Band bottom of a tetragonal array of quantum dots with space group P4̄c2

A particle in the infinite continuum has H = −∇²/(4π²) + V. The cell is spanned by perpendicular vectors of lengths 1, 1 and 0.8. With centres in fractional coordinates, V = −8 in balls of radius 0.14 centred at (0.1, 1/4, 0.05), (0.1, 3/4, 0.55), (1/4, 0.1, 0.45), (1/4, 0.9, 0.95), (3/4, 0.1, 0.95), (3/4, 0.9, 0.45), (0.9, 1/4, 0.55) and (0.9, 3/4, 0.05); and V = 0 elsewhere. Bound its least energy E₀.

Bounds are rounded outwards (lower ones down, upper ones up), and each term in a sum's upper bound is rounded up. Percentage widths come from the printed numbers.

The balls fill f = 8×(4π/3)×0.14³/0.8 ≈ 0.11494 of the cell. So ⟨V⟩ ≈ −0.9195, its variance is σ² ≈ 6.511, and −8 ≤ E₀ ≤ −0.91. Wave vectors are listed in the reciprocal basis, so exp(2πi G·r) is periodic for integers G = (h, j, l), and |G|² = h² + j² + 1.5625l². The ground state is periodic, and every wave but the constant has kinetic energy t = |G|² ≥ 1. Temple's bound fails, since 1 − 8 doesn't exceed ⟨V⟩. Capping all those t at 1 lowers H to 1 + V minus the projector on the constant. So E is a lower bound if 1 + V − E is positive, with harmonic mean at least 1. At E = −7.13 that mean is 1/(0.11494/0.13 + 0.88506/8.13) ≈ 1.007.

The Fourier coefficients are V(G) = V f F S, where F = 3(sin x − x cos x)/x³ at x = 2π|G| × radius, and S is the mean of exp(−2πi G·r) over the centres. Let w sum |V(G)|² over a set of equivalent G, so that by Parseval the w total σ². Among the first shells, it vanishes for (0, 0, 1), (1, 1, 0), (1, 0, 1) and (2, 0, 1). Off the constant, H ≥ t − 8, so by the Schur complement any E below −7 with Σ w/(t − 8 − E) ≤ ⟨V⟩ − E is a lower bound. Try E = −7.1, with F and w calculated from unrounded values:

G | count | t | x | F | S | w | w/(t − 0.9) ≤
(1, 0, 0) | 4 | 1 | 0.88 | 0.925 | 0.405 | 0.47323 | 4.733
(1, 1, 1) | 8 | 3.5625 | 1.66 | 0.750 | 0.182i | 0.126 | 0.048
(2, 0, 0) | 4 | 4 | 1.76 | 0.723 | −0.345 | 0.211 | 0.069
(2, 1, 0) | 8 | 5 | 1.97 | 0.663 | −0.405 | 0.4864 | 0.119

The remaining 5.214, or 80% of σ², has t ≥ 6.25 and adds at most 0.975. The total, 5.944, is under ⟨V⟩ − E ≥ 6.180, so E₀ ≥ −7.1, which beats −7.13.

In real space, cut out a ball of radius 0.191 around each dot, with a free (Neumann) wall, which can only lower the energy. These don't overlap, and H ≥ 0 between them. At E = −4 the radial solution sin(qr)/r has q ≈ 12.566, no node, and u′/u ≈ −9.54 at r = 0.14. The outer solution, with decay rate 12.57 and no slope at the wall, has the lower value −9.59 there. Joined, they make a positive u with Hu ≥ Eu, so E₀ ≥ −4, which is better than −7.1.

Now keep all waves below t = Λ, and write [g] for a function's matrix in them. Schur's bound subtracts ([V²] − [V]²)/(Λ − 8 − E) from [V]. Capping the kinetic energy at Λ replaces [V] by [1/(Λ + V − E)]⁻¹ − Λ + E, since a positive g is at least [1/g]⁻¹. Either way, E is a lower bound if t plus that matrix has no eigenvalue below E.

waves | Λ | Ritz (upper) | Schur | capped | width/(⟨V⟩ − E₀) | time
1 | 1 | −0.91 | −7.93 | −7.13 | 347% | 5 ms
19 | 3.56 | −1.22 | −6.55 | −5.29 | 227% | 7 ms
47 | 6.25 | −1.47 | −5.19 | −3.98 | 140% | 15 ms
153 | 13 | −2.50 | −3.40 | −3.05 | 31% | 0.1 s
395 | 24.25 | −2.69 | −2.89 | −2.86 | 9.5% | 0.9 s
1011 | 45 | −2.711 | −2.791 | −2.782 | 4.0% | 14 s

So −2.782 ≤ E₀ ≤ −2.711. The table's percentages take ⟨V⟩ − E₀ as 1.7915. From 153 waves on, the width falls about as Λ^−1.6. The Ritz state has kinetic energy 2.0, and 59% of its weight in the balls, which fill 11%.

Second-order perturbation theory has Σw/t ≈ 0.473 + 0.035 + 0.053 + 0.097, plus at most 0.835. Its energy, in [−2.42, −1.57], is provably too high.

At other strengths:

V scaled by | ⟨V⟩ | capped, one wave | E₀ from 395 waves
−1 | 0.92 | 0.10 | [0.368, 0.386]
0.25 | −0.23 | −1.20 | [−0.318, −0.311]
1 | −0.92 | −7.13 | [−2.86, −2.69]
4 | −3.68 | −31.12 | [−24.1, −22.7]